Delsarte–Yudin bounds for 72 quaternionic lines on ℍP³ with the Riesz repulsion 1/√r

N = 72 lines in quaternionic 4-space act as classical particles. Unit vectors x and y have the distance r = √(1 − |⟨x,y⟩|²). The energy E sums 1/√r over all 2556 pairs, and E₀ is its minimum.

Bounds are rounded outwards (lower ones down, upper ones up). Gaps come from the printed bounds, and shares of the gap are rounded so that they add up.

With t = |⟨x,y⟩|², a pair has f(t) = 1/(1 − t)^(1/4). The zonal polynomials of ℍP³ are P₁ = (4t − 1)/3, P₂ = (15t² − 9t + 1)/7, P₃ = (55t³ − 55t² + 15t − 1)/14, P₄ = (1001t⁴ − 1430t³ + 660t² − 110t + 5)/126, … By the addition theorem, each structure factor S_k = 1 + (1/36) Σ_pairs P_k(t) is a sum of squares. For h = Σ c_k P_k,
E = 2592 c₀ − 36 h(1) + Σ_pairs (f − h) + 36 Σ_(k≥1) c_k S_k,
so E₀ ≥ 2592 c₀ − 36 h(1) if h ≤ f and c₁, c₂, … ≥ 0.

Where should h touch f? The uniform moments are ⟨t^j⟩ = 1/4, 1/12, 1/30, … If S₁ to S_m vanished, a particle's 71 partners would have Σ t^j = 72⟨t^j⟩ − 1 = 17, 5, 7/5, … up to j = m. Rule m, the Gauss or Radau quadrature for these sums, puts w partners at each root t of a polynomial. As f's derivatives are nonnegative, its Hermite interpolant there is an h ≤ f. Each has c_k ≥ 0, and proves E₀ ≥ 36 Σ w f. The last column is the rule's own 1 + Σ w P_(m+1)(t), which no real configuration can make negative. All entries are calculated from the unrounded t and w.
m | polynomial | t (w) | f(t) | lower bound | S_(m+1)
1 | 71t − 17 | 0.239 (71) | 1.071 | 2737.01 | −2.0
2 | t(17t − 5) | 0 (13.2), 5/17 (57.8) | 1.000, 1.091 | 2745.311 | 0.28
At m = 3, 55t² − 12t − 1 has a root outside (0, 1). Rule 2 has S₄ = 1.9, S₅ = 0.51, S₆ = 1.2, S₇ = 0.93, S₈ = 1.1, and nothing negative up to k = 14, so by duality those degrees add nothing.

For an explicit h of degree 2, round the nodes to 0, 0.3, 0.3 (doubled where h is tangent). Calculated unrounded and shown to 6 decimals, f's divided differences are
order 0: 1, 1.093265, 1.093265
order 1: 0.310884, 0.390452
order 2: 0.265227
h = 1 + 0.310884t + 0.265227t(t − 0.3)
= 1 + 0.231316t + 0.265227t²
= 1.079931 + 0.292839 P₁ + 0.123773 P₂.
Here f − h = t(t − 0.3)² f⁽³⁾(ξ)/6 ≥ 0, h(1) = 1.496543 and E₀ ≥ 2745.30.

The best of 234 numerical descents has, numerically, 72 inequivalent sites, with t from 0.0003 to 0.428. Its verified energy gives 2745.311 ≤ E₀ ≤ 2745.852. Random positions average 2765.91, so the correlation energy (the amount that the upper bound saves) is 20.06. Relative to the correlation energy, the gap is 44% at degree 1 and 2.7% at 2.

Of the remaining gap of 0.541, Σ (f − h) supplies 91.9% (all shares are uncertified, and from unrounded values). Here the trial's pairs are assigned to the relaxed optimum's nearest shell in t:
r | partners, relaxed | partners, trial | share of gap
0.840 | 57.8 | 56.89 | 62.8%
1.000 | 13.2 | 14.11 | 29.1%
The S_k supply 8.1%. Forbidding P_k at degree 2 adds the last column to the relative gap. A 0 means zero within the solvers' tolerance.
k | c_k | relaxed S_k | trial S_k | share of gap | loss
1 | 0.292 | 0 | 9.0×10⁻⁵ | 0.2% | 944%
2 | 0.122 | 0 | 0.0098 | 7.9% | 41%

No slack term can exceed the gap, so a ground state has every r ≥ 0.25 (by interval bounds on the last f − h; the trial's least is 0.756) and S₁ ≤ 0.541/(36c₁) ≤ 0.052.